Relaxation rate of a facilitated spin chain

In equilibrium the sites of an infinite chain independently hold 0 or 1, with probabilities 1/3 and 2/3. Site i is redrawn at rate 1 if at least one of the sets {i − 1, i + 2}, {i + 1, i + 2} and {i − 1, i + 1, i + 3} holds only 1's, and is frozen otherwise. Bound the generator's gap Δ.

All bounds are rounded outwards (lower ones down, upper ones up). The percentage width comes from the printed bounds, as does the percentage after “at least”, which is rounded down.

Minus the generator is H = Σhᵢ, where hᵢ = g(1 − average over site i), and the rate g depends on the context, which is written with a dot for that site. A site with 111 on its right is always mobile, so that string can spread to free any site, and only constants are invariant.

On 2 free sites (in parentheses) between fixed ones, the nonzero blocks of H are
0(00,01,10,11)110 (and 2 more with this spectrum): [[2,−2,0,0], [−1,3,0,−2], [0,0,2,−2], [0,−1,−1,2]]/3, characteristic polynomial x(x − 1)(3x² − 6x + 2), eigenvalues 0, (3 − √3)/3, 1, (3 + √3)/3
0(01,11)100 (and 4 more with this spectrum): [[2,−2], [−1,1]]/3, eigenvalues 0, 1
0(01,10,11)101 (and 2 more with this spectrum): [[2,0,−2], [0,2,−2], [−1,−1,2]]/3, eigenvalues 0, 2/3, 4/3
1(00,01,10,11)110 (and 1 more with this spectrum): [[4,−2,−2,0], [−1,3,0,−2], [−1,0,3,−2], [0,−1,−1,2]]/3, eigenvalues 0, 1 (×2), 2

On 3 free sites, the slowest blocks of H are
0(000,001,010,011,100,101,110,111)110 (and 1 more with this spectrum): [[2,−2,0,0,0,0,0,0], [−1,3,0,−2,0,0,0,0], [0,0,2,−2,0,0,0,0], [0,−1,−1,4,0,0,0,−2], [0,0,0,0,4,−2,−2,0], [0,0,0,0,−1,3,0,−2], [0,0,0,0,−1,0,3,−2], [0,0,0,−1,0,−1,−1,3]]/3, characteristic polynomial x(x − 1)²(9x² − 21x + 8)(9x³ − 33x² + 32x − 6), eigenvalues 0, 0.245, (7 − √17)/6, 1 (×2), 1.25, …
0(001,010,011,100,101,110,111)101: [[2,0,−2,0,0,0,0], [0,2,−2,0,0,0,0], [−1,−1,4,0,0,0,−2], [0,0,0,2,0,−2,0], [0,0,0,0,2,0,−2], [0,0,0,−1,0,3,−2], [0,0,−1,0,−1,−1,3]]/3, characteristic polynomial x(3x − 2)(243x⁵ − 1296x⁴ + 2511x³ − 2160x² + 804x − 104), eigenvalues 0, 0.289, 0.464, 2/3, 1.04, …

Upper bounds. A test function Σₓe^(ikx)uₓ gives Δ ≤ f/S, its Dirichlet form over its variance, per site. Below, [w] is 1 where the string w occurs and 0 elsewhere. For u = [000000] at k = 0, f sums probability × rate × |change|² over one direction of each move that contributes: 00000(1→0)11 8/6561 × 1/3 × 1. S is the Fourier sum of the covariances at all distances, and both come from unrounded values. The best few distinct bounds from each length of string, with k the best multiple of π/2 or π/3 for each u:
u | mean | covariance at distance 0, 1, … | k | S | f | Δ ≤
[0] | 1/3 | 2/9 | 0 | 2/9 | 112/729 | 56/81
[00] | 1/9 | 8/81, 2/81 | 0 | 4/27 | 16/243 | 4/9
[01] | 2/9 | 14/81, −4/81 | π | 22/81 | 160/729 | 80/99
[000] | 1/27 | 26/729, 8/729, 2/729 | 0 | 46/729 | 8/729 | 4/23
[100] | 2/27 | 50/729, −4/729, −4/729 | π/2 | 58/729 | 40/729 | 20/29
[0000] | 1/81 | 80/6561, 26/6561, 8/6561, 2/6561 | 0 | 152/6561 | 8/2187 | 3/19
[00000] | 1/243 | 242/59049, 80/59049, 26/59049, 8/59049, … | 0 | 158/19683 | 8/6561 | 12/79
[000000] | 1/729 | 0.00137, 0.000455, 80/531441, 26/531441, … | 0 | 1444/531441 | 8/19683 | 54/361
Optimizing u on 2, 3, 7, 9 sites (2, 4, 64, 256 parameters, 0.3 s) gives Δ ≤ 4/9, 0.170, 0.0950, 0.0849 at k = 0.

Lower bounds. Let εₘ be the least nonzero level of m consecutive terms with the worst fixed boundary. Terms more than 3 apart commute, so their products are ≥ 0, and ‖h‖ ≤ 1. Squaring the block and adding its translates, as Knabe did, then gives Δ ≥ (mεₘ − 3²)/(m − 3), which no length below makes positive. More flexibly, a semidefinite program makes Σᵢⱼhᵢhⱼ/(m − |i − j|) − γΣhᵢ/m + Y⊗1 − 1⊗Y ≥ 0 on the block, where Y acts on the excited states of m − 1 terms, within each class of strings that they connect. Over all translates Y cancels and only distant products are missing, so H² ≥ γH and Δ ≥ γ.
m | largest matrix | εₘ ≥ | that boundary | unknowns in Y | γ | seconds
4 | 16 | 0.1729 | 0…110 | 226 | fails (≈ −0.023) | 0.1
5 | 32 | 0.1376 | 0…110 | 1001 | 0.0371 | 0.8
6 | 64 | 0.1174 | 0…110 | 4220 | 0.0503 | 18
7 | 128 | 0.1049 | 0…110 | – | not run | 0.1
8 | 256 | 0.0965 | 0…110 | – | not run | 0.3

What mattered at m = 5. Each version of that inequality is limited by a worst block state (uncertified), whose products at distance 0, 1, … add up to about the best γ, in units of its energy. With Y = 0 it has 23, 31, 28, 10, 8% of its energy on successive terms (averaged over degenerate states), whereas Y forces equal shares.
version | % of its energy in the leading contexts | products by distance | γ
Y = 0 | 0·111: 64, 0·110: 13, 1·111: 11, 1·011: 6, the rest: 6 | 1.000, −0.514, −0.716, 0.026, 0.004 | none
no products beyond distance 3 | 0·111: 55, 0·110: 16, 1·011: 11, 1·111: 6, the rest: 12 | 1.000, −0.374, −0.637, 0.001 | none
full | 0·111: 66, 0·110: 16, 1·011: 7, 1·111: 4, the rest: 7 | 1.0000, −0.5104, −0.4874, 0.0196, 0.0154 | 0.0371

So 0.0503 ≤ Δ ≤ 0.0849, a width of 41% of the upper bound. The level ε₈ exceeds Δ by at least 13%.